Counting the levels of the soft-core Coulomb potential

In the continuum in three dimensions, H = −½∇² + V(r) in atomic units, with V(r) = −1/√(r² + 1). For E = −0.005, −0.009 and −0.02, limit the number N(ℓ) of levels below E with angular momentum ℓ, and the total Σ(2ℓ + 1)N(ℓ).

Limits and their constants are rounded outwards to the digits shown (lower ones down, upper ones up), before being turned into whole counts; bounds on q may have an extra margin. The tables' limits and the percentages come from the printed numbers.

In t = ln r, N(ℓ) counts the levels of −d²/dt² − q below −λ², where λ = ℓ + ½ and q = r²(E − V)/0.5. At E = −0.005, q = 2r²/√(1 + r²) − 0.01r², which peaks at r ≈ 100 and vanishes at 200. As q ≤ 100 ≤ 10.5², only ℓ ≤ 9 can count (Hardy). Each nodal interval needs its own share of ∫q₊^p dt, where q₊ = max(q, 0) (Bargmann for p = 1, otherwise Glaser–Martin–Grosse–Thirring):
∫q₊ dt ≈ 198.01, times 1/2, gives N ≤ 99.01/λ
∫q₊² dt ≈ 13316, times 3/16, gives N ≤ 2497/λ³
∫q₊⁴ dt ≈ 9.1365×10⁷, times 945/8192, gives N ≤ 10540000/λ⁷
∫√q₊ dt ≈ 29.718, times 2/π, gives N ≤ 18.92, as V is monotonic (Calogero–Cohn)
Solvable wells in t, with y ∝ r^b, give both limits. Morse's c + A(2y − y²) has ⌈(√A − √(λ² − c))/|b| − ½⌉ levels. A negative count means none. Interval arithmetic proves:
(a) Aimed at ℓ = 0, y = r/100 allows q ≥ −0.61 + 100(2y − y²), so N ≥ ⌈9.500 − √(λ² + 0.61)⌉.
(b) Aimed at ℓ = 0, y = r/100 allows q ≤ 100(2y − y²), so N ≤ ⌈9.500 − λ⌉.
The table has the three integral limits that depend on λ, which are to be rounded down, and the lettered ones, which are to be rounded up. Then come the range that all the limits prove, Calogero and Cohn's included, and the true N from a validated node count.
ℓ | p=1 | p=2 | p=4 | (a) | (b) | proved | N
0 | 198.1 | 20000 | 1350000000 | 8.57 | 9.00 | 9 | 9
1 | 66.1 | 740 | 617000 | 7.80 | 8.00 | 8 | 8
2 | 39.7 | 160 | 17300 | 6.88 | 7.00 | 7 | 7
3 | 28.3 | 58.3 | 1640 | 5.91 | 6.00 | 6 | 6
4 | 22.1 | 27.5 | 283 | 4.93 | 5.00 | 5 | 5
5 | 18.1 | 15.1 | 69.3 | 3.94 | 4.00 | 4 | 4
6 | 15.3 | 9.10 | 21.6 | 2.95 | 3.00 | 3 | 3
7 | 13.3 | 5.92 | 7.90 | 1.95 | 2.00 | 2 | 2
8 | 11.7 | 4.07 | 3.29 | 0.96 | 1.00 | 1 | 1
9 | 10.5 | 2.92 | 1.51 | −0.04 | 0.00 | 0 | 0
The total is exactly 9 + 24 + 35 + 42 + 45 + 44 + 39 + 30 + 17 = 285. For ℓ ≤ 9, Bargmann alone allows 1950, and all the integrals 877. Numerically, as λ rises from ½, N drops at λ ≈ 1.390, 2.469, 3.488, 4.494, 5.497, 6.498, 7.499, 8.499 and 9.499. These have Σλ ≈ 49.333 and Σλ³ ≈ 2484.1, which are 50% and 99% of their Lieb–Thirring limits, 99.01 and 2497.

At E = −0.009, q = 2r²/√(1 + r²) − 0.018r², which peaks at r ≈ 56 and vanishes at 111. As q ≤ 55.54 ≤ 7.5², only ℓ ≤ 6 can count. The integrals are about 109.1201, 4100.3, 8689900 and 21.716, so N ≤ 54.57/λ, 768.9/λ³, 1003000/λ⁷ and 13.83.
(a) Aimed at ℓ = 4, y = r/56 allows q ≥ −1.83 + 57(2y − y²), so N ≥ ⌈7.049 − √(λ² + 1.83)⌉.
(b) Aimed at ℓ = 0, y = r/51 allows q ≥ −0.71 + 53(2y − y²), so N ≥ ⌈6.780 − √(λ² + 0.71)⌉.
(c) Aimed at ℓ = 4, y = r/56 allows q ≤ 0.67 + 55(2y − y²), so N ≤ ⌈6.917 − √(λ² − 0.67)⌉ for λ² > 0.67.
(d) Aimed at ℓ = 0, y = r/60 allows q ≤ 0.09 + 59(2y − y²), so N ≤ ⌈7.182 − √(λ² − 0.09)⌉.
ℓ | p=1 | p=2 | p=4 | (a) | (b) | (c) | (d) | proved | N
0 | 109.2 | 6160 | 129000000 | 5.60 | 5.80 | none | 6.79 | 6–7 | 7
1 | 36.4 | 228 | 58800 | 5.02 | 5.05 | 5.67 | 5.72 | 6 | 6
2 | 21.9 | 49.3 | 1650 | 4.20 | 4.14 | 4.56 | 4.71 | 5 | 5
3 | 15.6 | 17.94 | 156 | 3.29 | 3.18 | 3.52 | 3.70 | 4 | 4
4 | 12.2 | 8.44 | 26.9 | 2.35 | 2.20 | 2.50 | 2.70 | 3 | 3
5 | 9.93 | 4.63 | 6.59 | 1.38 | 1.21 | 1.48 | 1.70 | 2 | 2
6 | 8.40 | 2.80 | 2.05 | 0.40 | 0.22 | 0.47 | 0.69 | 1 | 1
The total, 140, is bracketed by 6 + 18 + 25 + 28 + 27 + 22 + 13 = 139 and 7 + 18 + 25 + 28 + 27 + 22 + 13 = 140.

At E = −0.02, q = 2r²/√(1 + r²) − 0.04r², which peaks at r ≈ 25 and vanishes at 50.0. As q ≤ 24.97 ≤ 5.5², only ℓ ≤ 4 can count. The integrals are about 48.020, 821.58, 353250 and 14.001, so N ≤ 24.02/λ, 154.1/λ³, 40750/λ⁷ and 8.92.
(a) Aimed at ℓ = 0, y = r/25 allows q ≥ −0.61 + 25(2y − y²), so N ≥ ⌈4.500 − √(λ² + 0.61)⌉.
(b) Aimed at ℓ = 0, y = r/25 allows q ≤ 25(2y − y²), so N ≤ ⌈4.500 − λ⌉.
ℓ | p=1 | p=2 | p=4 | (a) | (b) | proved | N
0 | 48.1 | 1240 | 5220000 | 3.57 | 4.00 | 4 | 4
1 | 16.1 | 45.7 | 2390 | 2.80 | 3.00 | 3 | 3
2 | 9.61 | 9.87 | 66.8 | 1.88 | 2.00 | 2 | 2
3 | 6.87 | 3.60 | 6.34 | 0.91 | 1.00 | 1 | 1
4 | 5.34 | 1.70 | 1.10 | −0.07 | 0.00 | 0 | 0
The total is exactly 4 + 9 + 10 + 7 = 30.

Where the rounded working above lands on a short decimal, the bound is taken one unit further out, to allow for the digits not shown.